Contact forces on a line: energy bounds for ABCD with masses 2 : 4 : 4 : 3

Particles on a continuous line, at zero total momentum, have H = Σpᵢ²/2mᵢ − Σgᵢⱼ δ(xᵢ − xⱼ), with ħ = 1, masses m_A = 2, m_B = 4, m_C = 4 and m_D = 3, and couplings g_AB = 3, g_AC = 1, g_AD = 1, g_BC = 2, g_BD = 3 and g_CD = 0. Bound the bottom E of the spectrum of ABCD, and test its stability.

Bounds given as decimals are rounded outwards (lower ones down, upper ones up), and decimal values of ε down. Percentages come from the printed numbers.

Pairs. If the kinetic energy is shared out as Σaᵢⱼpᵢⱼ², with pᵢⱼ conjugate to xᵢ − xⱼ, each attractive pair contributes at least −g²/4a. With μ the reduced mass, the naive a = 1/(6μ) drops the pairs' overall motion, and Hall and Post's a = (mᵢ + mⱼ)/(2μΣm) does not. Their optimized version also mixes spectators' momenta into each pᵢⱼ (particles are numbered alphabetically). Percentages are gaps to the best upper bound, relative to its size.
The attractive pairs AB, AC, AD, BC and BD get a = (1/8, 1/8, 5/36, 1/12, 7/72) and E ≥ −18 − 2 − 9/5 − 12 − 162/7 = −1993/35 (131%), or a = (9/52, 9/52, 25/156, 2/13, 49/312) and E ≥ −13 − 13/9 − 39/25 − 13/2 − 702/49 ≥ −36.84 (50%). With p₁₂ = (p₁ − p₂)/2 − (11/50)p₃ − (13/50)p₄, p₁₃ = (p₁ − p₃)/2 − (1/70)p₂, p₁₄ = (p₁ − p₄)/2 − (5/66)p₂ − (1/33)p₃, p₂₃ = (p₂ − p₃)/2 + (5/24)p₁ + (13/48)p₄ and p₂₄ = (p₂ − p₄)/2 + (1/5)p₁ + (9/40)p₃, the shares can be a = (0.2711, 0.1108, 0.1107, 0.1835, 0.2463), rounded down, and E ≥ −27.40 (11%).

Orderings. Cut space into the orderings of the particles, and split each contact's g into shares y and y′ for the two orderings that meet there. In one ordering, give the particles numbers u that step up by y from left to right. Completing the squares |∂ᵢΨ + 2mᵢuᵢΨ|², with Σmu shifted to 0, absorbs those shares and leaves the energy ε = −2[Σmu² − (Σmu)²/Σm], so E ≥ min ε. One choice is y = g/2. Another is Barta's, 2mᵢuᵢ = −∂ᵢ ln ψ for ψ = exp(−Σκᵢⱼ|xᵢ − xⱼ|) with κ = μg, and then ε is ψ's local energy. Mirror images are counted together.
Here κ = 4 (AB), 4/3 (AC), 6/5 (AD), 4 (BC), 36/7 (BD) and 0 (CD).
ordering | ε for y = g/2 | 2mu from ψ | its ε
ABCD | −267/13 | −98/15, −36/7, 16/3, 222/35 | −509/21
ABDC | −414/13 | −98/15, −36/7, 222/35, 16/3 | −509/21
ACBD | −384/13 | −98/15, −8/3, 20/7, 222/35 | −135/7
ACDB | −197/13 | −98/15, −8/3, −138/35, 92/7 | −1251/35
ADBC | −447/13 | −98/15, −138/35, 36/7, 16/3 | −20.13
ADCB | −99/13 | −98/15, −138/35, −8/3, 92/7 | −1251/35
BACD | −267/13 | −92/7, 22/15, 16/3, 222/35 | −32.40
BADC | −267/13 | −92/7, 22/15, 222/35, 16/3 | −32.40
BCAD | −15 | −92/7, 8/3, 62/15, 222/35 | −1171/35
BDAC | −349/13 | −92/7, 138/35, 58/15, 16/3 | −661/21
CABD | −48 | −16/3, −58/15, 20/7, 222/35 | −15.02
CBAD | −483/13 | −16/3, −36/7, 62/15, 222/35 | −17.84
Halving is limited by CABD, where u = (0, 1/2, 2, 7/2) and E ≥ −2[213/4 − (39/2)²/13] = −48 (95%). Barta's choice is limited by ACDB, and gives E ≥ −1251/35 (45%).

Best shares. Maximizing min ε, with y + y′ ≥ g at each contact, is a convex problem, whose solution is rounded here. The last column compares its multipliers with the orderings' probabilities in the best one-term trial state, each rounded so that they add up to 1.
ordering | y | ε | probability
ABCD | 1.243, 1.217, 0.337 | −24.89 | 0.095 / 0.091
ABDC | 1.22, 1.569, −0.337 | −24.91 | 0.107 / 0.104
ACBD | 1.147, 0.783, 1.096 | −24.91 | 0.104 / 0.111
ACDB | 1.087, −0.251, 1.904 | −24.88 | 0.078 / 0.067
ADBC | 0.796, 1.431, 0.356 | −24.89 | 0.104 / 0.114
ADCB | 0.855, 0.251, 1.644 | −24.89 | 0.070 / 0.060
BACD | 1.757, 0.298, 0.287 | −24.90 | 0.059 / 0.050
BADC | 1.78, 0.558, −0.287 | −24.88 | 0.065 / 0.057
BCAD | 1.558, 0.702, 0.145 | −24.89 | 0.063 / 0.055
BDAC | 1.838, 0.442, −0.087 | −24.90 | 0.072 / 0.070
CABD | −0.147, 1.368, 1.162 | −24.89 | 0.094 / 0.117
CBAD | 0.442, 1.632, 0.204 | −24.90 | 0.089 / 0.104
So E ≥ −24.91, and with six decimals in y, E ≥ −24.90 (1.2%, 0.1 s).

Upper bounds. The state exp(−Σ c × gap between neighbours) is continuous if each rate c depends only on the two groups that the gap separates, and an ordering then has weight Π1/c, as does its mirror image.
Barta's ψ has c = 98/15 (A|BCD), 92/7 (B|ACD), 16/3 (C|ABD), 222/35 (D|ABC), 1226/105 (AB|CD), 46/5 (AC|BD) and 220/21 (AD|BC), and the weighted mean of its unrounded ε gives E ≤ −24.04. Rates (6.6, 12, 6.3, 7.2, 12, 9.8, 11) give −24.41, and a sum of six such terms gives −24.60 (4.1 s).

Result. The same method bounds the fragments, whose energies are the break-up thresholds. For the whole cluster, −24.90 ≤ E ≤ −24.60. The thresholds obey E(ABD) ≥ −17.04, E(ABC) ≥ −13.07, E(BCD) ≥ −12.36 and E(BD) + E(AC) ≥ −8.39, and the rest are no lower than the last, so ABCD is stable by at least 7.5.